Ground-state bootstrap of a loop of three Josephson junctions

Superconducting islands 1 and 2 and the ground, 0, are joined by the junctions 1–0, 1–2 and 2–0. A junction of the default area, 1, has capacitance C and Josephson energy 6, in units of e²/2C. A further capacitance C joins each of 1–0 and 2–0. H = 4nᵀc⁻¹n + V, where c is the capacitance matrix in units of C, nⱼ = −i ∂/∂φⱼ counts Cooper pairs, with no cut-off, and
  V = −6 cos φ₁ − 6 cos φ₂ − 6 cos(φ₁ − φ₂).
Bound the ground energy E₀ on both sides.

Bounds, including derived ones, are rounded outwards (lower ones down, upper ones up). Gaps and growth factors come from the printed numbers.

Here c = [3, −1; −1, 3], so the charging energy is 1.5n₁² + n₁n₂ + 1.5n₂². The ground state is invariant under (φ₁, φ₂) → (−φ₁, −φ₂) and (φ₁, φ₂) → (φ₂, φ₁). For an angle θ, write i[H, θ] = 2κm with [θ, m] = i, and V′ = i[m, V]. The stationarity of m sin tθ is the recursion 2κt⟨m cos tθ m⟩ = ⟨V′ sin tθ⟩ − ½κt³⟨cos tθ⟩. For instance, at t = 1:
  θ = φ₁: κ = 1.5, m = (3n₁ + n₂)/3, V′ = 6 sin φ₁ + 2 sin φ₂ + 4 sin(φ₁ − φ₂)
    ⟨m cos θ m⟩ = (12 − 3⟨cos φ₁⟩ + 8⟨cos φ₂⟩ − 12⟨cos 2φ₁⟩ − 4⟨cos(φ₁ + φ₂)⟩ + 4⟨cos(φ₁ − φ₂)⟩ − 8⟨cos(2φ₁ − φ₂)⟩)/12
  θ = φ₁ − φ₂: κ = 2, m = 0.5n₁ − 0.5n₂, V′ = 3 sin φ₁ − 3 sin φ₂ + 6 sin(φ₁ − φ₂)
    ⟨m cos θ m⟩ = 0.75 + 0.375⟨cos φ₁⟩ + 0.375⟨cos φ₂⟩ − 0.25⟨cos(φ₁ − φ₂)⟩ − 0.375⟨cos(2φ₁ − φ₂)⟩ − 0.375⟨cos(φ₁ − 2φ₂)⟩ − 0.75⟨cos(2φ₁ − 2φ₂)⟩

For a real periodic F, H is the local energy ε = (H exp F)/exp F plus a positive form in the operators ∂ⱼ − ∂ⱼF. Take
  F = 1.2 cos φ₁ + 1.2 cos φ₂ + 0.8 cos(φ₁ − φ₂)
  ∂₁F = −1.2 sin φ₁ − 0.8 sin(φ₁ − φ₂)
  ∂₂F = −1.2 sin φ₂ + 0.8 sin(φ₁ − φ₂)
  ε = −2.8 − 5.16 cos φ₁ − 5.16 cos φ₂ + 1.08 cos 2φ₁ + 0.72 cos(φ₁ + φ₂) − 5.12 cos(φ₁ − φ₂) + 1.08 cos 2φ₂ + 0.96 cos(2φ₁ − φ₂) + 0.96 cos(φ₁ − 2φ₂) + 0.64 cos(2φ₁ − 2φ₂)
A sum of squares proves ε ≥ −13.23, so E₀ ≥ −13.23. With more harmonics,
  F = 1.41 cos φ₁ + 1.41 cos φ₂ − 0.04 cos 2φ₁ + 1.15 cos(φ₁ − φ₂) − 0.04 cos 2φ₂ − 0.08 cos(2φ₁ − φ₂) − 0.08 cos(φ₁ − 2φ₂)
  ε = −4.34945 − 5.0773 cos φ₁ − 5.0773 cos φ₂ + 1.307475 cos 2φ₁ + 1.15565 cos(φ₁ + φ₂) − 4.13005 cos(φ₁ − φ₂) + 1.307475 cos 2φ₂ − 0.1692 cos 3φ₁ − 0.0596 cos(2φ₁ + φ₂) + 1.2379 cos(2φ₁ − φ₂) − 0.0596 cos(φ₁ + 2φ₂) + 1.2379 cos(φ₁ − 2φ₂) − 0.1692 cos 3φ₂ + 0.0048 cos 4φ₁ − 0.374 cos(3φ₁ − φ₂) + 0.0032 cos(2φ₁ + 2φ₂) + 1.2065 cos(2φ₁ − 2φ₂) − 0.374 cos(φ₁ − 3φ₂) + 0.0048 cos 4φ₂ + 0.016 cos(4φ₁ − φ₂) − 0.2728 cos(3φ₁ − 2φ₂) − 0.2728 cos(2φ₁ − 3φ₂) + 0.016 cos(φ₁ − 4φ₂) + 0.0176 cos(4φ₁ − 2φ₂) + 0.0224 cos(3φ₁ − 3φ₂) + 0.0176 cos(2φ₁ − 4φ₂)
Now ε ≥ −12.95, so E₀ ≥ −12.95.

At level L, an operator O combines products of up to L of V's exponentials, and of up to L − 1 with one nⱼ. Every state has ⟨O†O⟩ ≥ 0, and the ground state is stationary and has ⟨O†[H, O]⟩ ≥ 0 too. The least and greatest ⟨H⟩ that they allow bound E₀, by exactly checked semidefinite duals. The gap is from the lower bound to the best trial energy, relative to the zero-point energy, E₀ − min V ≈ 5.23.

L | operators | lower, from ⟨O†O⟩ alone | lower | upper | gap | seconds
1 | 9 | −13.10 | −13.06 | none | 0.056 | 0.1
2 | 33 | −12.7758 | −12.7679 | −11.91 | 3.8×10⁻⁴ | 0.2
3 | 75 | −12.76669 | −12.765942 | −12.751 | 9.4×10⁻⁶ | 1

Trial states give E₀ ≤ −12.29 (a product state) and E₀ ≤ −12.765893 (all |nⱼ| ≤ 15). With constraints left out at level 2:

restriction | lower | distance from the best trial energy grows by
no exponential multiplies an nⱼ | −12.814 | ×24
only multiples of one term's angle | −12.7688 | ×1.4
⟨O†[H, O]⟩ ≥ 0 only at level 1, stationarity kept | −12.7755 | ×4.8
no product of two exponentials | −12.781 | ×7.5
no new operator uses φ₁ or φ₂ | −12.89 | ×62

The constraints bound other means too. The last two columns are uncertified.

mean of | certified at level 2, with ⟨H⟩ ≤ the trial energy | an optimum of ⟨O†O⟩ ≥ 0 at level 1 | product state
cos φ₁ | [0.85549, 0.85592] | 0.86 | 0.87
cos(φ₁ − φ₂) | [0.83355, 0.83407] | 0.83 | 0.76
n₁² | [0.9686, 0.9711] | 0.84 | 0.90
n₁n₂ | [−0.4050, −0.4030] | −0.35 | 0 within 10⁻⁴

O = −sin φ₁ − sin φ₂ has zero mean, ⟨O[H, O]⟩ ≤ 3.047 and ⟨O²⟩ ≥ 0.651, so E₁ − E₀ ≤ 4.681 (diagonalization gives 4.520). With a flux phase of π/2 on junction 1–2 instead, level 2 and a trial state put E₀ in [−10.7441, −10.7423], higher by at least 2.02. With a flux phase of π on junction 1–2 instead, level 2 and a trial state put E₀ in [−5.677, −5.663], higher by at least 7.08. The harmonic approximation min V + ½Σω, with min V ≈ −18 and ω ≈ 4.90, 6, gives −12.55, which is provably too high.